Temple's bound by hand for the lowest Pᵉ level of charges −2, −1, +6 with masses 1, 3, ∞

Particles 1, 2 and 3 have charges −2, −1, +6 and masses 1, 3, ∞, and move in continuous space. With ħ = 1,
H = p₁²/2 + p₂²/6 − 12/r₁ − 6/r₂ + 2/r₁₂,
where r₁ and r₂ are measured from particle 3.
The Pᵉ sector has L = 1 and even parity. It has no s orbitals, so its continuum starts at E∞ = −18, the 2p energy of the pair (1, 3). Enclose its lowest level E₁ with a single exponential, relative to the binding energy B = E∞ − E₁.

Bounds are rounded outwards (lower ones down, upper ones up). Gaps and the final percentages come from the printed numbers.

The next level. Removing the positive term 2/r₁₂ lowers the first levels to −31.5 (2p2p), −24 (2p3p) and −21.5 (3p2p). On 2p2p and 2p3p, r₁₂ has the matrix D ≈ [0.5099, −0.06385; −0.06385, 0.8236], and by Cauchy–Schwarz 1/r₁₂ is at least the operator that is D⁻¹ on them and 0 elsewhere (Bazley's projection). Adding 2D⁻¹ to their energies gives [−27.539, 0.307; 0.307, −21.548], with eigenvalues −27.555 and −21.532. 3p2p and the higher states stay put, so, rounding down, E₂ ≥ −21.54. With no level in between, (H − E₁)(H + 21.54) ≥ 0, which is Temple's E₁ ≥ ⟨H⟩ − σ²/(−21.54 − ⟨H⟩) for a state with ⟨H⟩ < −21.54 and variance σ².

An uncorrelated function. Take φ = A exp(−5.6r₁ − 8.8r₂), with wⱼ = xⱼ + iyⱼ, A = w₁z₂ − z₁w₂ and θᵢ the angle at particle i:
Hφ/φ = −2144/75 − 0.8/r₁ − 2/(15r₂) + 2/r₁₂.
Here ⟨1/r₁⟩ = 2.8, ⟨1/r₂⟩ = 4.4 and ⟨1/r₁₂⟩ ≈ 2.21441, so ⟨H⟩ ≈ −28.58667 − 2.24000 − 0.58667 + 4.42882 = −26.98452, which rounds up to −26.9845. Also ⟨1/r₁₂²⟩ ≈ 6.11472, ⟨1/r₁²⟩ = 784/75, ⟨1/(r₁r₁₂)⟩ ≈ 7.22199, ⟨1/r₂²⟩ = 1936/75 and ⟨1/(r₂r₁₂)⟩ ≈ 10.3935. The covariances of 1/r₁, 1/r₂ and 1/r₁₂ are
[2.6133, 0, 1.0216; 0, 6.4533, 0.65010; 1.0216, 0.65010, 1.2111].
Weighted by the coefficients in Hφ/φ, the diagonal gives 1.673 + 0.115 + 4.844 and the cross terms −3.616, so σ² ≈ 3.016. Subtracting 3.016/5.4445 gives −27.539 ≤ E₁ ≤ −26.9845.

A correlated function. Take φ = A exp(−6r₁ − 9r₂ + 0.5r₁₂):
Hφ/φ = −95/3 + 2/(3r₁₂) + 3 cos θ₁ + 1.5 cos θ₂.
Here ⟨1/r₁₂⟩ ≈ 2.14561, ⟨cos θ₁⟩ ≈ 0.798537 and ⟨cos θ₂⟩ ≈ 0.532358, so ⟨H⟩ ≈ −31.66667 + 1.43041 + 2.39561 + 0.79854 = −27.04211, which rounds up to −27.0421. The covariances of 1/r₁₂, cos θ₁ and cos θ₂ are
[1.11455, −0.104998, −0.0699989; −0.104998, 0.0557798, −0.0233330; −0.0699989, −0.0233330, 0.138587].
Weighted by the coefficients in Hφ/φ, the diagonal gives 0.49536 + 0.50202 + 0.31182 and the cross terms −0.76999, so σ² ≈ 0.53921. Subtracting 0.53921/5.5021 gives −27.1402 ≤ E₁ ≤ −27.0421.

For scale, a separate calculation with 91 Hylleraas terms gives −27.0753169 ≤ E₁ ≤ −27.0753080, whose upper end gives B ≈ 9.08. These are several choices of exp(−αr₁ − βr₂ + γr₁₂), some tuned on a coarse grid:
choice | α, β, γ | E₁ ≤ | σ² | E₁ ≥ | gap/B
hydrogenic | 6, 9, 0 | −26.8286 | 5.355 | −27.842 | 0.11
tuned for ⟨H⟩ at γ = 0 | 5.4, 8.6, 0 | −27.0040 | 3.22 | −27.594 | 0.065
tuned for Temple at γ = 0 | 5.6, 8.8, 0 | −26.9845 | 3.016 | −27.539 | 0.061
tuned for ⟨H⟩ | 5.8, 8.6, 0.4 | −27.0610 | 0.6205 | −27.1734 | 0.012
tuned for Temple | 6, 9, 0.5 | −27.0421 | 0.53921 | −27.1402 | 0.011
exact cusps | 6, 9, 0.75 | −27.0227 | 1.307 | −27.2611 | 0.026

One more term, ψ = (1 + t f) A exp(−6r₁ − 9r₂ + 0.5r₁₂), with t chosen for the lower bound:
f | t | E₁ ≤ | σ² | E₁ ≥ | gap/B
r₁₂² | −0.045 | −27.035837 | 0.556 | −27.1371 | 0.011
r₁r₂ cos θ₃ | 0.3 | −27.04766 | 0.38634 | −27.1179 | 0.0077
(r₁ − r₂)² | 0.089 | −27.0465 | 0.487 | −27.1350 | 0.0097
r₁ | 0.067 | −27.0479 | 0.4756 | −27.1343 | 0.0095
r₂ | 0.092 | −27.04827 | 0.49041 | −27.1374 | 0.0098
r₂² | 0.51 | −27.0559 | 0.426 | −27.1332 | 0.0085
The table leaves out f = r₁₂, r₁r₂ and (r₁₂ − r₂), each of which removes under 3% of the lower bound's error. For f = r₁r₂ cos θ₃, in Lehmann's form, E₁ ≥ −21.54 + ‖(H + 21.54)ψ‖²/⟨ψ|H + 21.54|ψ⟩ ≈ −21.54 − (30.8125 − 1.00184t + 1.04394t²)/(5.50211 − 0.0313278t − 0.0627144t²), which at t = 0.3 is at least −27.1179.

Measured from −27.0753080, that function's upper bound is 0.30% of B higher and its lower bound 0.47% lower, against 49% without repulsion. Bazley's small matrix itself gives E₁ ≥ −27.56, which is 5.3% lower.